Magnetization steps of spins 1 on a sawtooth ring of 5 triangles

All 10 sites have spin s = 1. H = Σ J Sᵢ·Sⱼ over 15 bonds:
J = 2 on 1–2, 1–10, 2–3, 3–4, 4–5, 5–6, 6–7, 7–8, 8–9, 9–10
J = 1 on 1–3, 1–9, 3–5, 5–7, 7–9
Bound the lowest energy E(S) of each total spin. With M the total Sᶻ, which M are provably the ground state's in H − hM?

Bounds on E(S) are rounded outwards (lower ones down, upper ones up). Gaps, steps and percentages come from the printed numbers.

The polarized state has E(10) = 10×2 + 5×1 = 25. A magnon Σ uᵢS⁻ᵢ lowers this by ε if εuᵢ = Σⱼ J sⱼ(uᵢ − uⱼ). Here Σⱼ J sⱼ is 6 on {1,3,5,7,9} and 4 on {2,4,6,8,10}, which leads to ε(ε − 8)⁵(ε² − 5ε + 5)² = 0. The largest ε is 8 (5-fold). With each spin split into 2s spins 1/2, magnons are bosons whose hard cores and SᶻSᶻ repulsion (J > 0) only raise the energy, so E(10 − k) ≥ 25 − 8k, and ε is the saturation field. A mode with this ε has u = 2 on {1} and −1 on {2,10}, and 0 elsewhere. Another lives on {4,5,6}. No bond joins these sets, so the bound is attained for k ≤ 2, and M jumps by at least 2 at h = 8.

For S = 7, split H − 9M into solvable pieces, whose minima add up to a lower bound. S(A) sums the spins on the sites A, and a ⊗ b → c gives the sizes of two spins and of their sum. M′ is a piece's own M:
  S₁·S(2,10) − 3M′ is least at 1 ⊗ 2 → 2: −1 − 3×2 = −7; likewise S₃·S(2,4), S₅·S(4,6), S₇·S(6,8) and S₉·S(8,10)
  0.5 S(1,2,3)² − 3M′ is least at spin 2: 0.5×6 − 3×2 = −3; likewise S(1,9,10)², S(3,4,5)², S(5,6,7)² and S(7,8,9)²
Bonds in several pieces get their full J: 2×1 = 2 on 1–2 (and bonds equivalent by symmetry). The pieces' fields total 3×3 = 9 on every site. Subtract the squares' s(s+1) terms, 15. The sum is −5×7 − 5×3 − 15 = −65, so at M = S, E(S) ≥ −65 + 9S.

A moment bound minimizes ⟨H⟩ requiring only ⟨O†O⟩ ≥ 0 for spin polynomials O of a given degree (at degree 3, scalars and vectors on connected sites), and that S² acts as S(S+1) in the moments used. From degree 2 it also uses two facts about a sector's lowest state: ⟨[H, Sᵢ·Sⱼ×Sₖ]⟩ = 0, and ⟨[O, [H, O]]⟩ ≥ 0 for O = Σ c Sᵢ·Sⱼ. At S = 7 the sizes are 7 (<0.1 s), 128 (0.1 s) and 519 (0.5 s) moments. Certified bounds on E(S), with the pieces retuned for each S:
S | multiplets | magnons ≥ | pieces ≥ | degree 1 ≥ | degree 2 ≥ | degree 3 ≥ | trial ≤
9 | 9 | 17.000 | 16.000 | 5.999 | 16.182 | 16.811 | 17.000
8 | 45 | 9.000 | 7.000 | −1.201 | 8.179 | 8.760 | 9.000
7 | 155 | 1.000 | −2.000 | −7.601 | 0.997 | 1.393 | 1.591
6 | 405 | −7.000 | −9.000 | −13.201 | −5.360 | −4.939 | −4.462
5 | 837 | −15.000 | −15.000 | −18.001 | −10.884 | −10.424 | −9.876
4 | 1398 | −23.000 | −21.000 | −22.001 | −15.561 | −15.108 | −14.667
3 | 1890 | −31.000 | −25.500 | −25.201 | −19.361 | −18.909 | −18.500
2 | 2025 | −39.000 | −29.000 | −27.601 | −22.231 | −21.813 | −21.432
1 | 1585 | −47.000 | −30.000 | −29.201 | −24.096 | −23.785 | −23.360
0 | 603 | −55.000 | −30.000 | −30.001 | −24.935 | −24.721 | −24.691

Relative to the spectrum's width, about 25 + 24.691 = 49.691, the worst gaps to the trial energies are 61% for magnons (at S = 0), 15% for pieces (at S = 2), 22% for degree 1 (at S = 9), 2.0% for degree 2 (at S = 5) and 1.1% for degree 3 (at S = 5).

M = S is lowest wherever its trial energy − hS is below the lower bound − hS′ of every other spin S′. That proves these steps below saturation:
  M = 0 between h = 0 and −23.785 + 24.691 = 0.906
  M = 1 between h = −23.36 + 24.721 = 1.361 and −21.813 + 23.36 = 1.547
  M = 2 between h = −21.432 + 23.785 = 2.353 and −18.909 + 21.432 = 2.523
  M = 3 between h = −18.5 + 21.813 = 3.313 and −15.108 + 18.5 = 3.392
  M = 4 between h = −14.667 + 18.909 = 4.242 and −10.424 + 14.667 = 4.243
  M = 7 between h = 1.591 + 4.939 = 6.53 and 9 − 1.591 = 7.409
  M = 8 between h = 9 − 1.393 = 7.607 and 17 − 9 = 8
The widest of these, at M = 0, spans 11% of the saturation field. The table leaves M = 5 and 6 undecided.